A lower bound from overlapping impurity models for a C₁₂H₁₂ cation with one square in the Hubbard model

The neutral parent is C₁₂H₁₂, with the SMILES [CH2]C(=C)C=CC=C1C(=C)C=C1[CH2]. Its 12 carbons, numbered in that order, have one π orbital each, and the 12 bonds are 1–2–3, 4–5–6–7–8–9, 10–11–12, 2–4, 7–11 and 8–10. The Hamiltonian is H = −t Σ hᵢⱼ + U Σ nᵢ↑nᵢ↓, where hᵢⱼ = Σσ (c†ᵢσ cⱼσ + h.c.) hops along a bond. Here t = 1 and U = 2, so energies are in units of t.

We bound E₀, the lowest energy of this finite lattice model with 11 π electrons, by writing H as small impurity models plus free electrons.

Bounds are rounded outwards (lower ones down, upper ones up). Gaps and their percentages come from the printed numbers.

The Hückel levels are ±2.368, ±1.895, ±1.271, ±1, ±0.429 and 0 (twice), so 11 free electrons leave an open shell, with one in the two orbitals at 0. The best determinant found, with Sᶻ = 3/2, gives −9.264 and a Lanczos vector of spin 1/2 over 731,808 determinants gives E₀ ≤ −9.943. The difference, 0.679, serves as the correlation energy.

Let P be the spin-summed density matrix of free electrons at a temperature τ. For τ = 0.3, the best of seven tried for single atoms, the chemical potential is −0.17 and the occupations, each rounded from its full value, are over 1.99, 1.99, 1.95, 1.88, 1.41, 0.73 (×2), 0.24, 0.04, 0.02 and under 0.01 (×2). In P, atom i is tied to just one other orbital, its bath fᵢ ∝ Σ Pᵢⱼcⱼ over j ≠ i. Since 2n↑n↓ = (n − 1)² + (n − 1), we take from H, for each atom, the two-orbital piece (nᵢ − 1)² − vΣσ(c†ᵢσfᵢσ + h.c.) + a(nᵢ − 1) + b(Σσ f†ᵢσfᵢσ − 1), with fᵢ normalized. What remains has no interaction, and the lowest energies of all the parts add up to a lower bound, although the fᵢ overlap. A piece's lowest energy is taken over all electron numbers. Below, fᵢ is row i of 100P, rounded and without its smallest entries, for the first of the equivalent atoms; v, a and b are tuned; and the slack is the piece's mean in the symmetry-averaged trial state less its bound.

atoms | fᵢ ∝ | v | a | b | energy ≥ | slack
1, 3 | 61c₂ − 15c₅ + 11c₃ + 5c₇ + 4c₄ − 3c₆ − 3c₁₀ | 0.14 | 0.53 | −0.03 | −0.0968 | 0.124
2 | 61c₁ + 61c₃ + 46c₄ − 9c₆ | 0.83 | 0.82 | 0.5 | −1.2500 | 0.078
4 | 66c₅ + 46c₂ − 17c₇ + 8c₁₀ + 5c₆ + 4c₁ + 4c₃ + 4c₉ + 4c₁₂ | 0.27 | 0.4 | 0.16 | −0.2462 | 0.099
5 | 66c₄ + 58c₆ − 15c₁ − 15c₃ − 6c₈ − 6c₁₁ + 5c₇ − 3c₁₀ | 0.43 | 0.49 | 0.29 | −0.5015 | 0.076
6 | 63c₇ + 58c₅ − 21c₁₀ − 11c₉ − 11c₁₂ − 9c₂ + 5c₄ − 3c₁ − 3c₃ | 0.4 | 0.46 | 0.28 | −0.4488 | 0.066
7 | 63c₆ + 37c₈ + 37c₁₁ − 17c₄ + 5c₁ + 5c₃ + 5c₅ + 5c₁₀ + 3c₉ + 3c₁₂ | 0.28 | 0.43 | 0.16 | −0.2608 | 0.126
8, 11 | 70c₉ + 48c₁₀ + 37c₇ − 22c₁₂ − 6c₅ | 0.74 | 0.37 | 0.17 | −1.0688 | 0.056
9, 12 | 70c₈ − 22c₁₁ − 11c₆ − 8c₁₂ + 7c₁₀ + 4c₄ + 3c₇ | 0.25 | 0.47 | 0.14 | −0.2231 | 0.078
10 | 48c₈ + 48c₁₁ − 21c₆ + 8c₄ + 7c₉ + 7c₁₂ + 5c₇ − 3c₁ − 3c₃ − 3c₅ | 0.23 | 0.47 | 0.07 | −0.1987 | 0.126

The 12 pieces add up to at least −5.6834. H's one-body matrix less theirs has eigenvalues e = −1.984, −1.678, −1.119, −0.581, −0.577, −0.576 (twice), −0.574 (twice), −0.410, 0.071 and 0.748, and the remainder is Σ e(n − 1) over those orbitals, plus (U/2)(11 − 12) = −1. With 11 electrons Σ e(n − 1) is at least −4.625, so E₀ ≥ −1 − 4.625 − 5.6834 = −11.3084. The 12 pieces' slacks add up to 1.087, which is 80% of the 1.3654 between this and the upper bound.

With P unrounded, τ sets how far the baths reach. A piece can also be a bond with its baths (orthogonalized to it and each other), any one-body terms and tuned shares of U. Each bound is found and verified in about 0.6 s for atoms and 2.1 s for bonds, and gaps are shares of the correlation energy.

τ | neighbours' share of Σ Pᵢⱼ², i ≠ j | E₀ ≥ from 12 atoms | gap | E₀ ≥ from 12 bonds | gap
0.1 | 85% | −11.492 | 228% | −10.502 | 82%
0.2 | 89% | −11.373 | 211% | −10.504 | 83%
0.3 | 92% | −11.298 | 200% | −10.512 | 84%
0.5 | 96% | −11.310 | 201% | −10.465 | 77%
0.7 | 98% | −11.415 | 217% | −10.441 | 73%
1 | 99% | −11.541 | 235% | −10.469 | 77%
2 | 99.9% | −11.695 | 258% | −10.559 | 91%

At τ = 0.7, the 16 connected triples with their baths (up to six orbitals, 65 s) give E₀ ≥ −10.210, a gap of 39%. Without baths, the bounds and gaps are −13.928 (587%) for atoms, −12.556 (385%) for bonds, −11.533 (234%) for triples and −10.694 (111%) for connected sets of four. At best, −10.210 ≤ E₀ ≤ −9.943. At other U, the best of those temperatures give:

U | best determinant | E₀ ≤ | τ | E₀ ≥ from atoms | gap | τ | E₀ ≥ from bonds | gap
0.5 | −12.705 | −12.759 | 0.1 | −13.012 | 469% | 0.1 | −12.827 | 126%
1 | −11.498 | −11.709 | 0.1 | −12.326 | 292% | 0.1 | −11.896 | 89%
4 | −6.276 | −7.534 | 0.7 | −9.809 | 181% | 1 | −8.488 | 76%
8 | −3.936 | −5.299 | 2 | −8.264 | 218% | 1 | −6.719 | 104%